Driven Jaynes–Cummings model: sixth level of a sector

A doublet (σz = ±1, σ₊ = σ₋† = |↑⟩⟨↓|) couples to an untruncated oscillator a. In units of a's quantum,
H = a†a + 0.1σz + 0.8(aσ₊ + a†σ₋) + 0.5(σ₊ + σ₋).
Enclose the sixth-lowest eigenvalue E among the states that H connects to |0,↓⟩ (no quanta).

Bounds are rounded outwards (lower ones down, upper ones up). Gaps come from the printed numbers.

aσ₊ annihilates |0,↓⟩, and σ₊ and a†σ₋ alternately generate |0,↓⟩, |0,↑⟩, |1,↓⟩, |1,↑⟩, |2,↓⟩, …. In this chain d(n) = ⟨n|H|n⟩ and β(n) = ⟨n−1|H|n⟩², counting sites from 0.
|j,↓⟩: d(2j) = j − 0.1, β(2j) = 0.64j.
|j,↑⟩: d(2j+1) = j + 0.1, β(2j+1) = 0.25.
Thus d = −0.1, 0.1, 0.9, 1.1, 1.9, 2.1, 2.9, 3.1, … and β = 0, 0.25, 0.64, 0.25, 1.28, 0.25, 1.92, 0.25, ….

For any weight q > 0, a link can lower the energy by at most qψ(n)² + (β/q)ψ(n−1)², by a completed square. So H ≥ diag R, with R(n) = d(n) − q(n) − β(n+1)/q(n+1) and q(0) = 0. For the tail, q(2j) = 0.4j and q(2j+1) = 0.625 give
R(2j) = j − 0.1 − 0.4j − 0.4 = 0.6j − 0.5,
R(2j+1) = j + 0.1 − 0.625 − 1.6 = j − 2.125.
Beyond site 12, R(n) ≥ R(14) = 3.7 ≥ x = 1.795, so there the pivots of H − x, eliminated inwards by p(n) = d(n) − x − β(n+1)/p(n+1), are at least q(n). From q(13) = 0.625, rounding down:
p(12): 4.105 − 0.25/0.625 → 3.705
p(11): 3.305 − 3.84/3.705 → 2.268
p(10): 3.105 − 0.25/2.268 → 2.994
p(9): 2.305 − 3.2/2.994 → 1.236
p(8): 2.105 − 0.25/1.236 → 1.902
p(7): 1.305 − 2.56/1.902 → −0.041
p(6): 1.105 + 0.25/0.041 → 7.202
p(5): 0.305 − 1.92/7.202 → 0.038
p(4): 0.105 − 0.25/0.038 → −6.474
p(3): −0.695 + 1.28/6.474 → −0.498
p(2): −0.895 + 0.25/0.498 → −0.393
p(1): −1.695 + 0.64/0.393 → −0.067
p(0): −1.895 + 0.25/0.067 → 1.836
With five negative pivots, Sylvester's law of inertia allows at most five levels below x, so E ≥ 1.795.

Cutting the chain after site 12 can only raise each level (Ritz). At x = 1.797, rounding up:
p(12): 4.103 → 4.103
p(11): 3.303 − 3.84/4.103 → 2.368
p(10): 3.103 − 0.25/2.368 → 2.998
p(9): 2.303 − 3.2/2.998 → 1.236
p(8): 2.103 − 0.25/1.236 → 1.901
p(7): 1.303 − 2.56/1.901 → −0.043
p(6): 1.103 + 0.25/0.043 → 6.917
p(5): 0.303 − 1.92/6.917 → 0.026
p(4): 0.103 − 0.25/0.026 → −9.512
p(3): −0.697 + 1.28/9.512 → −0.562
p(2): −0.897 + 0.25/0.562 → −0.452
p(1): −1.697 + 0.64/0.452 → −0.281
p(0): −1.897 + 0.25/0.281 → −1.007
Six are negative, so E < 1.797.

Likewise, with more digits and enough sites to converge, for levels 1 to 7:
level | uncoupled | lower | upper
1 | −0.1 | −0.7356 | −0.7355
2 | 0.1 | −0.0074 | −0.0073
3 | 0.9 | 0.3293 | 0.3294
4 | 1.1 | 0.9666 | 0.9667
5 | 1.9 | 1.5037 | 1.5038
6 | 2.1 | 1.7956 | 1.7957
7 | 2.9 | 2.6106 | 2.6107
Levels 5 and 6 stay at least 0.291 apart.

Levels 5 to 7 have the mean spacing D ≈ 0.553. Each row is a separate certificate, whose pivots keep more digits than the worked ones.
last site kept | lower (pivots) | upper (chain cut there) | gap/D | time
5 | 0.87 (tail) | 2.95 | 3.8 | 3 ms
6 | 0.87 (tail) | 2.77 | 3.4 | 3 ms
8 | 1.72 | 1.87 | 0.27 | 3 ms
10 | 1.7888 | 1.7977 | 0.016 | 4 ms
13 | 1.7956838 | 1.7956910 | 1.3e-5 | 3 ms
15 | 1.795687848 | 1.795687865 | 3.1e-8 | 4 ms
(tail): set by the least R further out.

The uncertified eigenvector's largest weights are 46.8% on |3,↑⟩, 33.1% on |4,↓⟩ and 8.5% on |2,↑⟩, with ⟨a†a⟩ ≈ 3.26 and ⟨σz⟩ ≈ 0.257.